Bazley's projection for a perturbed oscillator in two dimensions

(a) A particle in two dimensions has H = −∇² + V with V = V₀ + P, V₀ = r² and P = 4/(r² + 1)² (ħ²/2m = 1). E₀ is its lowest energy. Bound E₀ from below using only matrix elements of 1/P.
(b) A particle in two dimensions has H = −∇² + V with V = V₀ + P, V₀ = r² and P = 4r²/(r² + 1) (ħ²/2m = 1). E₀ is its lowest energy with angular momentum ℓ = 1. The rest is as in (a).

Bounds are rounded outwards (lower ones down, upper ones up). Gaps and percentages come from the rounded numbers as printed.

(a) The ground state has no node, so work among radial states. Here ∇²ψ = ψ″ + ψ′/r, with weight r.

With V₀ alone the levels are eₙ = 4n + 2, so E₀ ≥ 2. As P > 0, Cauchy–Schwarz gives P ≥ Σ|φᵢ⟩(M⁻¹)ᵢⱼ⟨φⱼ| over the first few eigenfunctions, with Mᵢⱼ = (φᵢ, φⱼ/P). This leaves all other levels unmoved. Here 1/P = r⁴/4 + r²/2 + 1/4. In units of ‖φ₀‖², integrals are averages over e^(−r²), with ⟨rⁿ⁺²⟩/⟨rⁿ⟩ = (n + 2)/2.

Start with φ₀ = e^(−r²/2):
  M₀₀ = ⟨1/4 + r²/2 + r⁴/4⟩ = 1/4 + 1/2 + 1/2 = 5/4
The lowest level moves to 2 + 4/5 = 14/5, which is under e₁ = 6 and so bounds E₀.

Add φ₁ = (1 − r²)e^(−r²/2), of energy 6 and squared norm 1:
  M₀₁ = ⟨1/4 + r²/4 − r⁴/4 − r⁶/4⟩ = 1/4 + 1/4 − 1/2 − 3/2 = −3/2
  M₁₁ = ⟨1/4 − r⁴/2 + r⁸/4⟩ = 1/4 − 1 + 6 = 21/4
On this span the operator is diag(e) + M⁻¹diag(‖φ‖²) = [[74/23, 8/23], [8/23, 434/69]]. Its characteristic equation 69E² − 656E + 1388 = 0 has no root below 3.17, which is under e₂ = 10 and so bounds E₀.

Add φ₂ = (1 − 2r² + r⁴/2)e^(−r²/2), of energy 10 and squared norm 1:
  M₀₂ = ⟨1/4 − 5r⁴/8 − r⁶/4 + r⁸/8⟩ = 1/4 − 5/4 − 3/2 + 3 = 1/2
  M₁₂ = ⟨1/4 − r²/4 − 5r⁴/8 + 3r⁶/8 + 3r⁸/8 − r¹⁰/8⟩ = 1/4 − 1/4 − 5/4 + 9/4 + 9 − 15 = −5
  M₂₂ = ⟨1/4 − r²/2 − r⁴/2 + r⁶ + 5r⁸/16 − 3r¹⁰/8 + r¹²/16⟩ = 1/4 − 1/2 − 1 + 6 + 15/2 − 45 + 45 = 49/4
On this span the operator is diag(e) + M⁻¹diag(‖φ‖²) = [[6070/1777, 1016/1777, 312/1777], [1016/1777, 11626/1777, 352/1777], [312/1777, 352/1777, 18046/1777]]. Its characteristic equation 1777E³ − 35742E² + 218716E − 396872 = 0 has no root below 3.311, which is under e₃ = 14 and so bounds E₀.

Upper bound. Take ψ = (1 + r²)φ with φ = e^(−2r²/3), where the prefactor cancels the denominator of P. Averaging over the normalized φ², ⟨rⁿ⁺²⟩/⟨rⁿ⟩ = 3(n + 2)/8, so ⟨r²⟩ = 3/4, ⟨r⁴⟩ = 9/8 and ⟨r⁶⟩ = 81/32. Then
  norm = ⟨r⁴ + 2r² + 1⟩ = 9/8 + 3/2 + 1 = 29/8
  kinetic = ⟨16r⁶/9 − 16r⁴/9 + 4r²/9⟩ = 9/2 − 2 + 1/3 = 17/6
  potential = ⟨r⁶ + 2r⁴ + r² + 4⟩ = 81/32 + 9/4 + 3/4 + 4 = 305/32
and E₀ ≤ (17/6 + 305/32)/(29/8) = 1187/348 < 3.411.

So 3.311 ≤ E₀ ≤ 3.411, a gap of 7.2% of the shift that P causes (1.39). Numerically (uncertified) E₀ ≈ 3.3921. On the same scale the lower bounds 2.000, 2.800, 3.170 and 3.311 miss it by 100%, 43%, 16% and 5.8%, and the upper by 1.4%.

(b) Writing ψ = re^(iθ)f(r) makes f a radial function in 4 dimensions, with ∇²f = f″ + 3f′/r and weight r³.

With V₀ alone the levels are eₙ = 4n + 4, so E₀ ≥ 4. Here 1/P = 1/4 + 1/(4r²). In units of ‖φ₀‖², integrals are averages over e^(−r²), with ⟨rⁿ⁺²⟩/⟨rⁿ⟩ = (n + 4)/2.

Start with φ₀ = e^(−r²/2):
  M₀₀ = ⟨1/(4r²) + 1/4⟩ = 1/4 + 1/4 = 1/2
The lowest level moves to 4 + 2 = 6, which is under e₁ = 8 and so bounds E₀.

Add φ₁ = (1 − r²/2)e^(−r²/2), of energy 8 and squared norm 1/2:
  M₀₁ = ⟨1/(4r²) + 1/8 − r²/8⟩ = 1/4 + 1/8 − 1/4 = 1/8
  M₁₁ = ⟨1/(4r²) − 3r²/16 + r⁴/16⟩ = 1/4 − 3/8 + 3/8 = 1/4
On this span the operator is diag(e) + M⁻¹diag(‖φ‖²) = [[44/7, −4/7], [−8/7, 72/7]]. Its characteristic equation 7E² − 116E + 448 = 0 has no root below 6.12, which is under e₂ = 12 and so bounds E₀.

Add φ₂ = (1 − r² + r⁴/6)e^(−r²/2), of energy 12 and squared norm 1/3:
  M₀₂ = ⟨1/(4r²) − 5r²/24 + r⁴/24⟩ = 1/4 − 5/12 + 1/4 = 1/12
  M₁₂ = ⟨1/(4r²) − 1/8 − 5r²/24 + 7r⁴/48 − r⁶/48⟩ = 1/4 − 1/8 − 5/12 + 7/8 − 1/2 = 1/12
  M₂₂ = ⟨1/(4r²) − 1/4 − r²/6 + r⁴/4 − 11r⁶/144 + r⁸/144⟩ = 1/4 − 1/4 − 1/3 + 3/2 − 11/6 + 5/6 = 1/6
On this span the operator is diag(e) + M⁻¹diag(‖φ‖²) = [[108/17, −8/17, −4/17], [−16/17, 180/17, −12/17], [−12/17, −18/17, 246/17]]. Its characteristic equation 17E³ − 534E² + 5288E − 16320 = 0 has no root below 6.215, which is under e₃ = 16 and so bounds E₀.

Upper bound. Take f = (1 + r²)φ with φ = e^(−r²), where the prefactor cancels the denominator of P. Averaging over the normalized φ², ⟨rⁿ⁺²⟩/⟨rⁿ⟩ = (n + 4)/4, so ⟨r²⟩ = 1, ⟨r⁴⟩ = 3/2 and ⟨r⁶⟩ = 3. Then
  norm = ⟨r⁴ + 2r² + 1⟩ = 3/2 + 2 + 1 = 9/2
  kinetic = ⟨4r⁶⟩ = 12
  potential = ⟨r⁶ + 6r⁴ + 5r²⟩ = 3 + 9 + 5 = 17
and E₀ ≤ (12 + 17)/(9/2) = 58/9 < 6.445.

So 6.215 ≤ E₀ ≤ 6.445, a gap of 10% of the shift that P causes (2.28). Numerically (uncertified) E₀ ≈ 6.2837. On the same scale the lower bounds 4.000, 6.000, 6.120 and 6.215 miss it by 100%, 12%, 7.2% and 3.0%, and the upper by 7.1%.